Proving the ground-state spin of a seven-site cluster with 10 bonds as a hopping varies

The seven sites have one orbital each, and the 10 bonds are 1–2–3–4–5, 1–3, 1–4, 1–7, 2–4, 2–6 and 3–6. The Hamiltonian is H = −t Σ hᵢⱼ + U Σ nᵢ↑nᵢ↓, where hᵢⱼ = Σσ (c†ᵢσ cⱼσ + h.c.) hops along a bond. Here t = 1 and U = 8, so energies are in units of t.

Let H(λ) be this Hamiltonian with the hopping on 2–6 and 3–6 multiplied by λ. E(S) is the finite model's lowest energy with four electrons and total spin S. Which spin is lowest at each point of 1 ≤ λ ≤ 2.4?

Lower bounds are rounded down, intervals where the spin is proved are rounded inwards, and those that contain a crossing outwards. Percentages come from the printed intervals.

Values on a grid prove nothing in between, but each E is a minimum of functions linear in λ, and so is concave. It therefore lies above the chord through any two lower bounds, between their points, and below the straight line ⟨H(λ)⟩ of any one trial state, whose slope is that state's hopping energy on the scaled bonds per unit λ. The lower bounds below come from verified Cholesky factorizations (the numbers of multiplets are 196 for S = 0 and 210 for S = 1; 0.2 s in all), and the lines from the lowest state at each point, rounded upwards.

λ | E(0) ≥ | line above E(0) | E(1) ≥ | line above E(1) | other spins ≥
1 | −6.7036 | −5.088 − 1.6154λ | −6.7485 | −5.2073 − 1.5411λ | −4.4537
1.3 | −7.2140 | −4.8971 − 1.7821λ | −7.2372 | −5.0125 − 1.7112λ | −4.7319
1.5 | −7.5803 | −4.7619 − 1.8788λ | −7.5894 | −4.8759 − 1.8089λ | −4.9398
1.6 | −7.7704 | −4.6922 − 1.9238λ | −7.7726 | −4.8057 − 1.8542λ | −5.0490
1.7 | −7.9650 | −4.6215 − 1.9666λ | −7.9602 | −4.7344 − 1.8974λ | −5.1610
2 | −8.5730 | −4.405 − 2.0839λ | −8.5476 | −4.515 − 2.0162λ | −5.5110
2.4 | −9.4338 | −4.1161 − 2.2156λ | −9.3821 | −4.2167 − 2.1522λ | −6.0015

The lines above E(0) from λ = 2 and 2.4 meet at λ ≈ 2.19362, at a height of −8.9763. The nearest rival chord, under E(1), is at −8.9515 there and clears both ends too, so S = 0 on that whole interval. Between λ = 1.6 and 1.7, the chord under E(0) minus the line −4.8057 − 1.8542λ above E(1) goes from 0.00202 to −0.00716, which gives S = 1 from 1.6 up to 1.62. Between λ = 1.7 and 1.6, the chord under E(1) minus the line −4.6215 − 1.9666λ above E(0) goes from 0.00452 to −0.00454, which gives S = 0 from 1.7 down to 1.651. The points were chosen one at a time, each near the middle of a long stretch that was still open. Using every interval's chords and the lines from its two ends, they decide this much:

point added | proved | share of the range left open
1 and 2.4 | S = 1 on (1, 1.1); S = 0 on (2.25, 2.4) | 82%
1.5 | S = 1 on (1, 1.21) and (1.34, 1.53); S = 0 on (2.18, 2.4) | 56%
2 | S = 1 on (1, 1.21) and (1.34, 1.55); S = 0 on (1.85, 2.4) | 31%
1.7 | S = 1 on (1, 1.21) and (1.34, 1.57); S = 0 on (1.66, 2.4) | 16%
1.3 | S = 1 on (1, 1.57); S = 0 on (1.66, 2.4) | 6.4%
1.6 | S = 1 on (1, 1.62); S = 0 on (1.65, 2.4) | 2.1%

The triplet and the singlet cross somewhere in 1.62 ≤ λ ≤ 1.65. At λ = 1.6 their lines' slopes are −1.8542 and −1.9238, so raising λ favours the singlet.